Handy–Bessis bounds for the Cornell potential −1/r + 2r (three dimensions, ℓ = 2)

A particle in three dimensions has H = p² + V(r), with V = −1/r + 2r and ħ = 2m = 1. Its angular momentum is ℓ = 2. Bound the lowest level of this sector, E₀.

Bounds, including derived ones, are rounded outwards (lower ones down, upper ones up). Widths and widening factors come from the printed numbers.

The reduced radial function u obeys −u″ + Uu = Eu, with U = 6r⁻² − r⁻¹ + 2r, and vanishes at the origin like r³. The lowest state has no node, so μₜ = ∫rᵗ Gu dr, with G = r³, are the moments of a positive measure. For a test function Gh, (H − E)Gh = GR with
  R = −h″ − 6r⁻¹h′ + (2r − r⁻¹ − E)h.
At E = E₀, ∫GRu dr = 0. Taking h = rᵗ gives
  2μₜ₊₁ − Eμₜ − μₜ₋₁ − t(t + 5)μₜ₋₂ = 0
With μ₀ = 1, in terms of E and μ₁,
  μ₋₁ = −E + 2μ₁
  μ₂ = 0.5 − 3E + 6μ₁ + 0.5Eμ₁
  μ₃ = 7 + 0.25E − 1.5E² + 0.5μ₁ + 3Eμ₁ + 0.25E²μ₁
  μ₄ = 0.25 + 2E + 0.125E² − 0.75E³ + 15μ₁ + 0.5Eμ₁ + 1.5E²μ₁ + 0.125E³μ₁
  μ₅ = (200 − 860E + 4E² + E³ − 6E⁴ + 1732μ₁ + 288Eμ₁ + 6E²μ₁ + 12E³μ₁ + E⁴μ₁)/16

Their Hankel matrix must be positive, also when weighted by r⁻¹. For instance,
  μ₂ − μ₁² = 0.5 − 3E + 6μ₁ + 0.5Eμ₁ − μ₁² ≥ 0
  μ₁μ₃ − μ₂² = −0.25 + 3E − 9E² + μ₁ + 35.75Eμ₁ + 1.5E²μ₁ − 35.5μ₁² − 3Eμ₁² ≥ 0
Where that fails, some h has R > 0, which the integral above forbids at E₀. At E = 6,
  h = r⁵ + 1000r⁴ − 18000r³ + 122000r² − 371000r + 430300
  h′ = 5r⁴ + 4000r³ − 54000r² + 244000r − 371000
  h″ = 20r³ + 12000r² − 108000r + 244000
  R = 2r⁶ + 1994r⁵ − 42001r⁴ + 350950r³ − 1492000r² + 3396600r − 3918800 + 1795700r⁻¹
R is positive for r > 0, with minimum 290 at r ≈ 3.33. As h > 0 too, the local energy E + R/h exceeds E, and E₀ > 6 (Barta).
At E = 6.7,
  h = r⁷ + 1000r⁶ − 23000r⁵ + 205000r⁴ − 860000r³ + 1470000r² + 350000r − 2910000
  h′ = 7r⁶ + 6000r⁵ − 115000r⁴ + 820000r³ − 2580000r² + 2940000r + 350000
  h″ = 42r⁵ + 30000r⁴ − 460000r³ + 2460000r² − 5160000r + 2940000
  R = 2r⁸ + 1993.3r⁷ − 52701r⁶ + 563016r⁵ − 3136500r⁴ + 9647000r³ − 15669000r² + 11005000r − 1433000 + 810000r⁻¹
R is positive for r > 0, with minimum 3700 at r ≈ 4.05. Here h changes sign at r ≈ 3.79. Kept only where h < 0, so that hR < 0, the test function is a trial state of energy below E, so E₀ < 6.7.
The table has the best bounds found as more moments are used, each with an exactly checked h. Diagonalization guides the search for E. The interval's width is relative to the first excitation energy in this sector, E₁ − E₀ ≈ 2.27.

moments up to | matrix size | E₀ | width | seconds
r² | 2 | none | — | 0.02
r⁴ | 3 | [4.8, 26.4] | 9.5 | 0.05
r⁶ | 4 | [6.03, 9.3] | 1.4 | 0.04
r⁸ | 5 | [6.18, 6.59] | 0.18 | 0.04
r¹⁰ | 6 | [6.211, 6.260] | 0.022 | 0.04
r¹² | 7 | [6.232, 6.2481] | 0.0071 | 0.05
r¹⁴ | 8 | [6.2447, 6.2466] | 8.4×10⁻⁴ | 0.06
r¹⁶ | 9 | [6.24518, 6.24576] | 2.6×10⁻⁴ | 0.07
r²⁰ | 11 | [6.245264, 6.2452820] | 7.9×10⁻⁶ | 0.1
r²⁴ | 13 | [6.24527887, 6.24527938] | 2.2×10⁻⁷ | 0.1

With moments up to r¹⁰: leaving out the matrix weighted by r⁻¹ widens the interval to [6.211, 6.33], by a factor of 2.4. Any positive factor may multiply both the measure and the test function, which changes the recursion. With moments up to r¹⁰, and factors scaled to the diagonalized state's size:

factor | E₀ | width
exp(−0.7r) | [6.2432, 6.251] | 0.0034
exp(−2r) | [6.24511, 6.2461] | 4.4×10⁻⁴
exp(−4r) | [6.2433, 6.2466] | 0.0015

With the factor exp(−2r),
  R = −h″ + (4 − 6r⁻¹)h′ + (2r − 4 + 11r⁻¹ − E)h
  2μₜ₊₁ − [4 + E]μₜ + (4t + 11)μₜ₋₁ − t(t + 5)μₜ₋₂ = 0
At E = 6.234,
  h = r⁵ − 9r⁴ + 18r³ + 12r² + 30r + 20
  h′ = 5r⁴ − 36r³ + 54r² + 24r + 30
  h″ = 20r³ − 108r² + 108r + 24
  R = 2r⁶ − 28.234r⁵ + 159.106r⁴ − 453.212r³ + 675.192r² − 471.02r + 77.32 + 40r⁻¹
R is positive for r > 0, with minimum 0.17 at r ≈ 2.30. Also h > 0, so E₀ > 6.234.
At E = 6.247,
  h = r⁷ − 13r⁶ + 46r⁵ + 23r⁴ − 190r³ − 287r² − 785r − 327
  h′ = 7r⁶ − 78r⁵ + 230r⁴ + 92r³ − 570r² − 574r − 785
  h″ = 42r⁵ − 390r⁴ + 920r³ + 276r² − 1140r − 574
  R = 2r⁸ − 36.247r⁷ + 264.211r⁶ − 964.362r⁵ + 1668.319r⁴ − 306.07r³ − 3827.111r² + 6496.895r − 4406.231 + 1113r⁻¹
R is positive for r > 0, with minimum 0.10 at r ≈ 1.70. Here h changes sign at r ≈ 5.50, so E₀ < 6.247.

moments up to | E₀ with this factor | width | seconds
r² | ≥ 5.86 | — | 0.02
r⁴ | [5.92, 6.34] | 0.19 | 0.03
r⁶ | [6.237, 6.32] | 0.037 | 0.03
r⁸ | [6.237, 6.2464] | 0.0041 | 0.04
r¹⁰ | [6.24511, 6.2461] | 4.4×10⁻⁴ | 0.04
r¹² | [6.24522, 6.245298] | 3.4×10⁻⁵ | 0.06
r¹⁴ | [6.2452765, 6.2452821] | 2.5×10⁻⁶ | 0.06
r¹⁶ | [6.24527885, 6.2452796] | 3.3×10⁻⁷ | 0.07
r²⁰ | [6.24527896, 6.24527898] | 8.8×10⁻⁹ | 0.1

E₀ is concave in the coefficient of r in V, with slope ⟨r⟩. The same method gives E₀ ≥ 6.0268521 at 1.9 and E₀ ≥ 6.4602281 at 2.1. The chords to E₀ ≤ 6.24527898 at 2 put ⟨r⟩ in [2.149, 2.185], and diagonalization gives 2.167.

Perturbation theory about the Coulomb potential −12/r, whose lowest state is r³ exp(−2r), multiplies that state by 1 + h₁ + h₂ + …, with
  h₁ = (22r − 3r²)/12
  h₂ = (436r² − 126r³ + 9r⁴)/288
Its partial sums, of the terms as rounded, compare with the best bounds on E₀ as follows.

order | energy term | sum | (sum − nearer bound)/(E₁ − E₀)
0 and 1 | 41/6 ≈ 6.8333 | 6.8333 | 0.26
2 | −37/36 ≈ −1.0278 | 5.8055 | −0.19
3 | 763/1152 ≈ 0.6623 | 6.4678 | 0.098
4 | ≈ −0.2411 | 6.2267 | −0.0082
5 | ≈ −0.0644 | 6.1623 | −0.037
6 | ≈ 0.1467 | 6.3090 | 0.028

Let E* be the lowest level for ℓ = 3. With test functions r⁴ exp(−2r) h,
  R = −h″ + (4 − 8r⁻¹)h′ + (2r − 4 + 15r⁻¹ − E)h
  2μₜ₊₁ − [4 + E]μₜ + (4t + 15)μₜ₋₁ − t(t + 7)μₜ₋₂ = 0
  μ₋₁ = (4 + E − 2μ₁)/15
  μ₂ = (−253 + 8E + 44μ₁ + 15Eμ₁)/30
  μ₃ = (−472 − 221E + 8E² − 514μ₁ + 104Eμ₁ + 15E²μ₁)/60
At E = 7.596,
  h = r⁵ − 9r⁴ + 10r³ + 64r² − 30.6r + 62.7
  h′ = 5r⁴ − 36r³ + 30r² + 128r − 30.6
  h″ = 20r³ − 108r² + 60r + 128
  R = 2r⁶ − 29.596r⁵ + 159.364r⁴ − 326.96r³ − 137.344r² + 1652.2376r − 2460.4692 + 1185.3r⁻¹
R is positive for r > 0, with minimum 0.10 at r ≈ 2.63. Also h > 0, so E* > 7.596.
At E = 7.73,
  h = r³ − 4.7r² − 2r + 2
  h′ = 3r² − 9.4r − 2
  h″ = 6r − 9.4
  R = 2r⁴ − 21.13r³ + 78.131r² − 110.64r + 23.14 + 46r⁻¹
R is positive for r > 0, with minimum 0.27 at r ≈ 3.59. Here h changes sign at r ≈ 0.492 and 5.02, so E* < 7.73.
Moments up to r²⁰ put E* in [7.61086526, 7.61086528], and E* − E₀ in [1.36558628, 1.36558632].